Density-matrix bounds for silicon tetrachloride (SiCl₄) as its Si–Cl bonds stretch, (8e, 8o)

The model geometry is Td, with these bond lengths in Å: each Si–Cl 2.01. From there Si–Cl1, Si–Cl2, Si–Cl3 and Si–Cl4 are set to r = 1.7, 2.01, 2.4, 2.9, 3.4 and 4 Å, the pieces moving rigidly. At each point H is the Coulomb Hamiltonian of 8 electrons in the 8 natural orbitals of a ¹A₁ CASSCF/6-31G solution, with 37 inner orbitals (15 a₁, 4 a₂, 9 b₁, 9 b₂) kept full. This finite model is defined by its integrals in double precision, and its lower bounds say nothing about the continuum.

Orbitals at 2.01 Å (C2v labels; main atomic weights):
1 (a₁): σ(Si–Cl); Cl 3p 56%, Si 3s 40%
2 (a₁): σ(Si–Cl); Cl 3p 75%, Si 3p 23%
3 (b₁): σ(Si–Cl1, Si–Cl2); Cl1/Cl2 3p 75%, Si 3p 23%
4 (b₂): σ(Si–Cl3, Si–Cl4); Cl3/Cl4 3p 75%, Si 3p 23%
5 (a₁): σ*(Si–Cl); Si 3s 49%, Cl 3p 43%
6 (a₁): σ*(Si–Cl); Si 3p 50%, Cl 3p 27%, non-valence 18%
7 (b₁): σ*(Si–Cl1, Si–Cl2); Si 3p 50%, Cl1/Cl2 3p 22%, non-valence 18%
8 (b₂): σ*(Si–Cl3, Si–Cl4); Si 3p 50%, Cl3/Cl4 3p 22%, non-valence 18%

E(r) is H's lowest singlet eigenvalue, in millihartree (mEh) from −2126.843 hartree. The correlation energy will mean its depth below the restricted Hartree–Fock solution of H that is reached from Φ, the closed-shell determinant of these orbitals with most weight in that state. How do the lower bounds hold up along this path, and do MP2 or coupled cluster fall below them?

Energy bounds are rounded outwards (lower ones down, upper ones up), and MP2, CCSD and CCSD(T) energies towards E. The bounds' gaps, and the percentages that follow, come from the printed numbers.

⟨H⟩ is linear in the one- and two-electron density matrices (the moments), so its minimum under conditions that every state obeys is a lower bound, here certified in interval arithmetic. The minimizing moments are called the optimum. With annihilators a, occupations n = a†a and their total N, ⟨B†B⟩ ≥ 0 for any linear combination B of monomials aa (D), a†a† (Q) or a†a (G). For aaa (T1) or a†aa (T2), the three-electron terms cancel in ⟨B†B + BB†⟩ ≥ 0. The moments are spin-invariant, and obey the sum rules ⟨X(N − 8)⟩ = ⟨XS_z⟩ = 0 for X = 1 or a†a.

Full CI gives the trial state Ψ (¹A₁), which is numerically exact, so the gaps below are the lower bounds' own slack.
r | natural occupations | weight of Φ | correlation energy | E ≤
1.7 Å | 1.99 1.99 1.99 1.99 0.01 0.01 0.01 0.01 | 0.99 | 26.2 | 474.873
2.01 Å | 1.98 1.98 1.98 1.98 0.03 0.01 0.01 0.01 | 0.96 | 46.1 | −46.322
2.4 Å | 1.96 1.94 1.94 1.94 0.11 0.04 0.04 0.04 | 0.89 | 87.9 | −47.938
2.9 Å | 1.94 1.76 1.76 1.76 0.42 0.12 0.12 0.12 | 0.65 | 169 | 98.99
3.4 Å | 1.96 1.51 1.51 1.51 0.75 0.26 0.26 0.26 | 0.38 | 262 | 182.63
4 Å | 1.96 1.21 1.21 1.21 0.94 0.49 0.49 0.49 | 0.17 | 365 | 221.72

Lower bounds, with each gap as a share of the correlation energy:
r | DQ | DQG | DQG+T1 | DQG+T1+T2
1.7 Å | 373.0 (389%) | 466.79 (31%) | 473.448 (5.4%) | 474.832 (0.16%)
2.01 Å | −179.5 (289%) | −58.40 (26%) | −48.56 (4.9%) | −46.433 (0.24%)
2.4 Å | −269 (251%) | −68.2 (23%) | −53.10 (5.9%) | −48.482 (0.62%)
2.9 Å | −531 (373%) | 64.9 (20%) | 86.92 (7.1%) | 96.67 (1.4%)
3.4 Å | −622 (307%) | 152.3 (12%) | 167.87 (5.6%) | 178.57 (1.5%)
4 Å | −702 (253%) | 202.22 (5.3%) | 209.45 (3.4%) | 218.23 (0.96%)
mean seconds | 0.1 | 0.3 | 0.6 | 3.0

Next is the DQG optimum, uncertified. An eigenvalue is the least value of a condition's mean square over B with coefficients of norm 1 (– if above −10⁻⁵). At 3.4 Å and 4 Å another singlet is so close that the optimum may resemble a mixture of states.
r | DQG gap | largest difference from Ψ's occupations | T1 eigenvalue | T2 eigenvalue | gap closed by T1
1.7 Å | 8.083 | 0.0028 | −0.0035 | −0.0058 | 82%
2.01 Å | 12.078 | 0.0068 | −0.0081 | −0.012 | 81%
2.4 Å | 20.262 | 0.020 | −0.018 | −0.029 | 75%
2.9 Å | 34.09 | 0.068 | −0.041 | −0.058 | 65%
3.4 Å | 30.33 | 0.11 | −0.052 | −0.076 | 51%
4 Å | 19.50 | 0.081 | −0.066 | −0.097 | 37%

At 2.01 Å, Ψ has the leading weights |22220000⟩ 0.964, |11221100⟩ 0.0036, |12121010⟩ 0.0036 (digits are occupations of that point's natural orbitals, in order). The DQG optimum violates T1, for example on orbitals 1 [σ(Si–Cl)], 3 [σ(Si–Cl1, Si–Cl2)], 7 [σ*(Si–Cl1, Si–Cl2)] and 8 [σ*(Si–Cl3, Si–Cl4)]. Take B₁ = a₈↓a₈↑a₇↑, B₂ = a₇↑a₁↓a₁↑ and B₃ = a₇↑a₃↓a₃↑ (braces are anticommutators).
rounded mean of | Ψ | DQG
{B₁†, B₁} = n₇↑n₈↑n₈↓ + (1−n₇↑)(1−n₈↑)(1−n₈↓) = 1 − n₇↑ − n₈↑ − n₈↓ + n₇↑n₈↑ + n₇↑n₈↓ + n₈↑n₈↓ | 0.9815 | 0.9810
{B₂†, B₂} = n₁↑n₁↓n₇↑ + (1−n₁↑)(1−n₁↓)(1−n₇↑) | 0.0073 | 0.0048
{B₃†, B₃} = n₃↑n₃↓n₇↑ + (1−n₃↑)(1−n₃↓)(1−n₇↑) | 0.0033 | 0.0013
{B₁†, B₂} = [n₇↑ + (1−n₇↑)]a†₈↑a†₈↓a₁↓a₁↑ = a†₈↑a†₈↓a₁↓a₁↑ | −0.0230 | −0.0545
{B₁†, B₃} = [n₇↑ + (1−n₇↑)]a†₈↑a†₈↓a₃↓a₃↑ = a†₈↑a†₈↓a₃↓a₃↑ | −0.0010 | 0.0171
{B₂†, B₃} = [n₇↑ + (1−n₇↑)]a†₁↑a†₁↓a₃↓a₃↑ = a†₁↑a†₁↓a₃↓a₃↑ | 0.0029 | 0.0035
For B = B₁ + 8B₂ − 9B₃, the last column gives ⟨B†B + BB†⟩ = 0.9810 + 64×0.0048 + 81×0.0013 − 16×0.0545 − 18×0.0171 − 144×0.0035 = −0.2903, against 0.9484 in Ψ. Alone, this 3×3 block gives E ≥ −58.19, closing 1.7% of the gap.

That optimum also violates T2, for example on orbitals 1 [σ(Si–Cl)], 4 [σ(Si–Cl3, Si–Cl4)], 5 [σ*(Si–Cl)], 7 [σ*(Si–Cl1, Si–Cl2)] and 8 [σ*(Si–Cl3, Si–Cl4)]. Take B₁ = a†₈↓a₇↑a₅↓ and B₂ = a†₄↓a₇↑a₁↓.
rounded mean of | Ψ | DQG
{B₁†, B₁} = n₅↓n₇↑(1−n₈↓) + (1−n₅↓)(1−n₇↑)n₈↓ = n₈↓ + n₅↓n₇↑ − n₅↓n₈↓ − n₇↑n₈↓ | 0.0095 | 0.0112
{B₂†, B₂} = n₁↓(1−n₄↓)n₇↑ + (1−n₁↓)n₄↓(1−n₇↑) | 0.0070 | −0.0001
{B₁†, B₂} = [n₇↑ + (1−n₇↑)]a†₄↓a†₅↓a₈↓a₁↓ = a†₄↓a†₅↓a₈↓a₁↓ | 0.0044 | 0.0046
The last column's −0.0001 for B₂ is already impossible, and the cross term makes it worse. For B = B₁ − 2B₂, ⟨B†B + BB†⟩ = 0.0112 − 4×0.0001 − 4×0.0046 = −0.0076, against 0.0199 in Ψ. Alone, this 2×2 block gives E ≥ −58.37, closing 0.2% of the gap.

At 2.9 Å, where the DQG gap is largest in mEh, Ψ has the leading weights |22220000⟩ 0.650, |21121010⟩ 0.038, |21211001⟩ 0.038. The DQG optimum violates T2, for example on orbitals 1 [on Si] and 5 [σ*(Si–Cl)]. For B = a†₁↓a₅↑a₁↑, {B†, B} = n₁↑(1−n₁↓)n₅↑ + (1−n₁↑)n₁↓(1−n₅↑) = n₁↓ − n₁↑n₁↓ + n₁↑n₅↑ − n₁↓n₅↑ has the mean 0.008 in Ψ, but −0.016 in that optimum. Alone, this inequality gives E ≥ 65.8, closing 2.6% of the gap.

That optimum also violates T1, for example on orbitals 1 [on Si], 2 [σ(Si–Cl)], 6 [σ*(Si–Cl)] and 7 [σ*(Si–Cl1, Si–Cl2)]. Take B₁ = a₂↓a₂↑a₁↑, B₂ = a₇↓a₇↑a₁↑ and B₃ = a₆↓a₆↑a₁↑.
rounded mean of | Ψ | DQG
{B₁†, B₁} = n₁↑n₂↑n₂↓ + (1−n₁↑)(1−n₂↑)(1−n₂↓) = 1 − n₁↑ − n₂↑ − n₂↓ + n₁↑n₂↑ + n₁↑n₂↓ + n₂↑n₂↓ | 0.799 | 0.817
{B₂†, B₂} = n₁↑n₇↑n₇↓ + (1−n₁↑)(1−n₇↑)(1−n₇↓) | 0.035 | 0.023
{B₃†, B₃} = n₁↑n₆↑n₆↓ + (1−n₁↑)(1−n₆↑)(1−n₆↓) | 0.027 | 0.015
{B₁†, B₂} = [n₁↑ + (1−n₁↑)]a†₂↑a†₂↓a₇↓a₇↑ = a†₂↑a†₂↓a₇↓a₇↑ | −0.041 | −0.015
{B₁†, B₃} = [n₁↑ + (1−n₁↑)]a†₂↑a†₂↓a₆↓a₆↑ = a†₂↑a†₂↓a₆↓a₆↑ | −0.057 | −0.121
{B₂†, B₃} = [n₁↑ + (1−n₁↑)]a†₇↑a†₇↓a₆↓a₆↑ = a†₇↑a†₇↓a₆↓a₆↑ | 0.010 | 0.021
For B = B₁ − 3B₂ + 5B₃, the last column gives ⟨B†B + BB†⟩ = 0.817 + 9×0.023 + 25×0.015 + 6×0.015 − 10×0.121 − 30×0.021 = −0.351, against 1.165 in Ψ. Alone, this 3×3 block gives E ≥ 65.1, closing 0.6% of the gap.

At 4 Å, Ψ has the leading weights |22220000⟩ 0.168, |21211001⟩ 0.066, |21121010⟩ 0.066. The DQG optimum violates T2, for example on orbitals 1 [Si 3s] and 5 [nonbonding]. For B = a†₁↓a₅↑a₁↑, {B†, B} = n₁↑(1−n₁↓)n₅↑ + (1−n₁↑)n₁↓(1−n₅↑) = n₁↓ − n₁↑n₁↓ + n₁↑n₅↑ − n₁↓n₅↑ has the rounded mean 0.000 in Ψ, but −0.016 in that optimum. Alone, this inequality, the better of two tried, gives E ≥ 202.38, closing 0.8% of the gap.

MP2, CCSD (iterated from the CISD amplitudes) and CCSD(T) are floating-point values for the same H, on the restricted Hartree–Fock solution that Φ relaxes to. A – means that the method was not run, the reference being too poor, or did not converge.
r | HOMO–LUMO gap (hartree) | MP2 | CCSD | CCSD(T)
1.7 Å | 1.13 | 480.3 | 474.936 | 474.894
2.01 Å | 0.76 | −33.7 | −46.03 | −46.239
2.4 Å | 0.45 | −17.6 | −46.20 | −47.47
2.9 Å | 0.24 | 169.7 | 111.7 | 102.3
3.4 Å | 0.15 | 288.3 | – | –
4 Å | 0.11 | 348.4 | – | –
All the values shown lie above the upper bounds, and so above E.

One point's lower bound and another's upper bound enclose E(4 Å) − E(2.4 Å), which the trial energies put at 269.658.
conditions | at least | at most | width over that
DQG | 202.22 − (−47.938) = 250.158 | 221.72 − (−68.2) = 289.92 | 15%
DQG+T1 | 209.45 − (−47.938) = 257.388 | 221.72 − (−53.10) = 274.82 | 6.5%
DQG+T1+T2 | 218.23 − (−47.938) = 266.168 | 221.72 − (−48.482) = 270.202 | 1.5%
DQG+T1+T2 proves that 2.4 Å is the lowest of these points in this orbital space, whereas DQG+T1 cannot rule out 2.01 Å. That order need not hold for the real molecule.